Weighted cluster bounds for the spinless t–V model on the hyperkagome lattice at n = 1/2

Spinless fermions move on an infinite three-dimensional lattice with sites A, B, C, D, E and F in each cell. Each cell's bonds, with the far end's cell offset in brackets, are A–B, A–C, A–D, B–C, B–E, C–F, D–B(1,0,0), D–E(1,0,0), E–C(0,1,0), E–F(0,1,0), F–A(0,0,1), F–D(0,0,1). Each site has four bonds.

  H = Σ_bonds [−t T_ij + V q_i q_j],

with T_ij = c†_i c_j + h.c. and q_i = n_i − ½. Here t = 1 and V = 2. There are n = 1/2 fermions per site, or 3 per cell, and e is the ground-state energy per site. How well do clusters of 2 to 14 sites bound e from below?

Bounds are rounded outwards (lower ones down, upper ones up), and a tiny safety margin can shift even round values. Unless stated otherwise, gaps and percentages come from the printed numbers.

Single bonds. First write H as a sum of two-site operators h.
  12 per cell: h = −T_12 + 2 q_1 q_2. With N = 0 to 2 fermions the lowest levels are 0.5, −1.5 and 0.5.
A bond holds N = 1 on average, and that level lies on the levels' lower convex hull, so e ≥ 2 × [−1.5] = −3.0000.

Upper bounds come from trial states. Uncorrelated sites, filled at random, have energy 0. A Hartree–Fock state with about equal densities on all sites gives e ≤ −1.0694. Separate rods holding 41/48 of the bonds, in matrix-product states of bond dimension 50, give e ≤ −1.0134. A gap is the distance from a lower bound to −1.0694, relative to the energy 1.0694 gained over the uncorrelated sites.

Anderson's clusters. Averaging a ground state over the lattice's symmetries keeps its energy and gives equivalent terms equal means. All sites are equivalent. So if a cluster operator h has the same total coefficient, for each type of term, as one cell of H − μ Σ q_i, then 6e = ⟨h⟩, which is at least the lowest level λ of h over all sectors of particle number. Each bound has its own best μ, and a cluster's means refer to a mixture of the lowest states of h with the right density. The table gives the lower bound on e when each total is shared equally, and when the shares are optimized. Sites are named by position, so B100 is site B of cell (1,0,0).
row | sites | shape | bonds | largest sector | equal weights | optimized | gap | seconds
(a) | A000 B000 C000 | triangle | 3 | 3 | −1.3334 | −1.3334 | 25% | <0.1
(b) | A000 B000 C000 D000 | triangle, one dangling site | 4 | 6 | −1.6715 | −1.3334 | 25% | <0.1
(c) | D000 A100 B100 C100 E100 | two triangles | 6 | 10 | −1.3142 | −1.2711 | 19% | <0.1
(d) | A000 D000 B100 E100 C110 F110 | two triangles, one dangling site | 7 | 20 | −1.5036 | −1.2711 | 19% | 0.1
(e) | D010 E100 A110 B110 C110 E110 F110 | three triangles | 9 | 35 | −1.3084 | −1.2462 | 17% | 0.1
(f) | A000 D000 A100 B100 C100 E100 C110 F110 | three triangles, one dangling site | 10 | 70 | −1.4119 | −1.2268 | 15% | 0.2
(g) | D011 E101 F110 A111 B111 C111 D111 E111 F111 | four triangles | 12 | 126 | −1.2846 | −1.1849 | 11% | 0.2
(h) | A000 D000 B100 E100 A110 B110 C110 F110 A111 D111 | four triangles, one dangling site | 13 | 252 | −1.3898 | −1.1849 | 11% | 0.8
(i) | A000 D000 A100 B100 C100 E100 A110 B110 C110 F110 A111 D111 | five triangles, one dangling site | 16 | 924 | −1.3451 | −1.1817 | 11% | 2
(j) | A001 D001 D011 B101 E101 F110 A111 B111 C111 D111 E111 F111 A112 D112 | six triangles, one dangling site | 19 | 3432 | −1.3425 | −1.1704 | 9.4% | 5
With equal weights (b), (d), (f), (h), (i) and (j) each lose to some smaller cluster. Optimized, (c) with 5 sites beats every equal-weight row.

Number the sites as listed, from 1. Row (b) has bonds 12 13 14 23. Its optimized weights, at μ = 2, round to
  h = −8(T_12 + T_13)/2 − 4 T_23 + 16(q_1 q_2 + q_1 q_3)/2 + 8 q_2 q_3 − 4 q_1 − 8(q_2 + q_3)/2.
With 0, 1, 2, … fermions the lowest levels are about 12.00, −8.000, −8.000, −8.000, 0.00. The proved minimum gives e ≥ −8.0001/6 ≥ −1.3334.

Row (c) has bonds 13 15 23 24 34 35. Its optimized weights, at μ = 0.87, round to
  h = −11.43(T_13 + T_23 + T_34 + T_35)/4 − 0.57(T_15 + T_24)/2 + 17.6(q_1 q_3 + q_2 q_3 + q_3 q_4 + q_3 q_5)/4 + 6.4(q_1 q_5 + q_2 q_4)/2 − 3.54(q_1 + q_2 + q_4 + q_5)/4 − 1.68 q_3.
The levels are about 8.61, −5.46, −7.627, −7.630, −7.625, 3.39. The proved minimum gives e ≥ −7.6302/6 = −1.2717. A separate certificate, not shown, has less rounded coefficients, and its own minimum over all particle numbers gives −1.2711.

Row (g) has bonds 15 18 26 29 34 37 45 46 47 56 58 69. In its certificate, at μ = 0.87, h is the sum over rows of the coefficient times the average of the operators.
operators | equal share | mean at equal shares (uncertified) | optimized coefficient, rounded
T_ij, total −12:
  T_15, T_26, T_34, T_47, T_58, T_69 | 1/2 | 0.37 | −6.47
  T_18, T_29, T_37 | 1/4 | 0.71 | −1.08
  T_45, T_46, T_56 | 1/4 | 0.51 | −4.45
q_i q_j, total 24:
  q_1 q_5, q_2 q_6, q_3 q_4, q_4 q_7, q_5 q_8, q_6 q_9 | 1/2 | −0.05 | 7.66
  q_1 q_8, q_2 q_9, q_3 q_7 | 1/4 | −0.14 | 0.65
  q_4 q_5, q_4 q_6, q_5 q_6 | 1/4 | −0.07 | 15.69
q_i, total −5.22:
  q_1, q_2, q_3, q_7, q_8, q_9 | 2/3 | 0.02 | −2.12
  q_4, q_5, q_6 | 1/3 | −0.04 | −3.1
The levels are about 8.61, −2.15, −4.85, −7.06, −7.111, −7.109, −7.06, −6.92, −3.89, 3.39. The proved minimum gives e ≥ −7.1107/6 ≥ −1.1852. A separate certificate with less rounded coefficients gives −1.1849. Equal weights let ⟨T_18⟩ exceed ⟨T_15⟩ by 0.34, and the optimum brings both to about 0.45.

Reweighting (g) gains 0.0997, or 46% of its gap at equal weights. By the unrounded bounds of separate runs, reweighting only T_ij gives 64% of that gain, only q_i q_j gives 57% and only q_i gives 7%. Reweighting all but T_ij gives 58%, all but q_i q_j gives 68% and all but q_i gives 96%.

The gap 0.1155 of (g) splits among the terms of H by the difference of their uncertified means:
term | coefficient per site | mean in the bound | in the best trial state | part of the gap
T_ij | −2 | 0.4495 | 0.4386 | 0.022
q_i q_j | 4 | −0.0715 | −0.0481 | 0.094

Result: −1.1704 ≤ e ≤ −1.0694, a gap of 9.4%. The lower bound comes from row (j), by a separate certificate that is not shown.